Bosons with density-assisted hopping on the stacked triangular lattice at filling 1

Each site of the infinite stacked triangular lattice (triangular layers directly above one another) holds any number of bosons, n = b†b. A site has 6 in-plane bonds and 2 interlayer bonds.
H = −Σ_in-plane K_ij − ½ Σ_interlayer K_ij + Σ u_i, with K_ij = b_i†b_j + 0.1b_i†(n_i + n_j)b_j + h.c. and u = 3n(n − 1).
Bound e, the lowest energy per site at mean density ⟨n⟩ = 1.

Bounds are rounded outwards (lower ones down, upper ones up). Gaps come from the printed numbers.

Anderson's bound writes H as a sum of overlapping cluster Hamiltonians h, each at least its lowest level. A chemical potential handles the density: replacing u by v = u + 4.2n shifts e by 4.2. Each h conserves N = Σ n, so small N can be diagonalized (levels at or near the minimum are rounded down, to certified floors). For the tail of large N, h is bounded by a sum of one-site floors, since K_ij ≤ κ_i + κ_j with κ = 0.9n + 0.2n².
An in-plane bond has h = −K₁₂ + (1/7)(v₁ + v₂). On |1, 1⟩, |2, 0⟩ (symmetrized) it is [1.2, −2.2; −2.2, 72/35]. For N = 0…5 the lowest levels are 0, −0.4, −0.6128, −0.61, −0.387, 0.06. For whole n the floor is (8/35)n² − (51/70)n ≥ 0.6n − 27/14 on each end, so h ≥ 0.6N − 27/7, which is at least −0.2572 from N = 6 on.
An interlayer bond has 1/2 times the h of an in-plane bond.
So e ≥ −4.2 + 3 × (−0.6128) − 0.3064 ≥ −6.345.

For the star of bonds around a site, let h be 0.52u + 2.21n at the centre, plus the mean of 0.41u + 2.1n − 3K over its 6 in-plane neighbours, plus the mean of 0.07u + 0.37n − 0.5K over its 2 interlayer neighbours. For N = 0…11 the lowest levels are 0, −0.311, −0.561, −0.763, −0.924, −1.048, −1.14, −1.199, −1.2285, −1.2283, −1.199, −1.141, and none is below −1.056 from there to N = 26. For whole n the floor is 0.86n² − 2.5n ≥ 0.3n − 2.16 on the centre, 0.105n² − 0.305n ≥ 0.3n − 0.87 on each of 6 tips and 0.055n² − 0.145n ≥ 0.3n − 0.9 on each of 2 tips, so h ≥ 0.3N − 9.18, which is at least −1.08 from N = 27 on. The stars add up to H with u replaced by u + 4.68n, so e ≥ −4.68 − 1.2285 ≥ −5.909.

Trial states bound e from above. The best Gutzwiller product of one-site states that was found has probabilities P(0), P(1), … ≈ 0.297, 0.456, 0.202, 0.040, 0.005, <0.001, … with |⟨b⟩| = 0.98. From its unrounded amplitudes, on-site energy 2.1194 and hopping −7.9118 give e ≤ −5.792. Products of clusters of 2 sites, holding 1/6 of the in-plane bonds, give −5.794. Those of 3 sites, holding 1/3 of the in-plane bonds, give −5.796. Those of 4 sites, holding 5/12 of the in-plane bonds, give −5.798.

In the table, a cluster's bonds first have equal weights within a class, each with its share of its ends. Then each u, n and bond gets its own weight. The chemical potential is optimized for every entry. Sectors up to the listed N (lower for a row's smaller clusters) are certified one by one, on symmetric states, which hold the lowest level by Perron–Frobenius. An asterisk means that the tail's floor is reached, so a higher N could do better. Gaps from the reweighted bounds to −5.798 are relative to T = 7.90, the size of the hopping energy in the cluster product.
clusters | sites | N ≤ | states in the largest sector | e ≥ (equal) | e ≥ (reweighted) | gap | seconds
bonds | 2, 2 | 24 | 13 | −6.345 | −6.345 | 6.9% | 0.1
triangles + interlayer bonds | 3, 2 | 20 | 44 | −6.177 | −6.160* | 4.6% | 0.3
two triangles on one bond + interlayer bonds | 4, 2 | 26 | 1015 | −6.099 | −6.069* | 3.4% | 2
stars | 9 | 26 | 71009 | −5.909 | −5.908 | 1.4% | 35

For the stars, leaving the weights of n or of u unoptimized gives −5.909 or −5.909. With all weights free, also making equivalent sites agree on every P(n) up to n = 4 adds nothing visible. At the reweighted optimum (−5.908) the 9-site cluster has N = 9, and P(n) ≈ 0.281, 0.478, 0.205, 0.034, 0.002, <0.001, … on a site of degree 8, against 0.296, 0.458, 0.202, 0.040, 0.004, <0.001, … in the cluster product. Thus −5.908 ≤ e ≤ −5.798.

With the hopping scaled by s, using reweighted two triangles on one bond + interlayer bonds:
s | e ≥ | Gutzwiller e ≤ | its largest |⟨b⟩|
1/4 | −0.696 | −0.389 | 0.81
1/2 | −2.323 | −1.986 | 0.94
3/4 | −4.158 | −3.842 | 0.97
5/4 | −8.014 | −7.789 | 0.99
As e is concave in s, the true hopping energy at s = 1 is at least (−8.014 + 5.798)/0.25 = −8.864 and at most (−5.798 + 2.323)/0.5 = −6.95.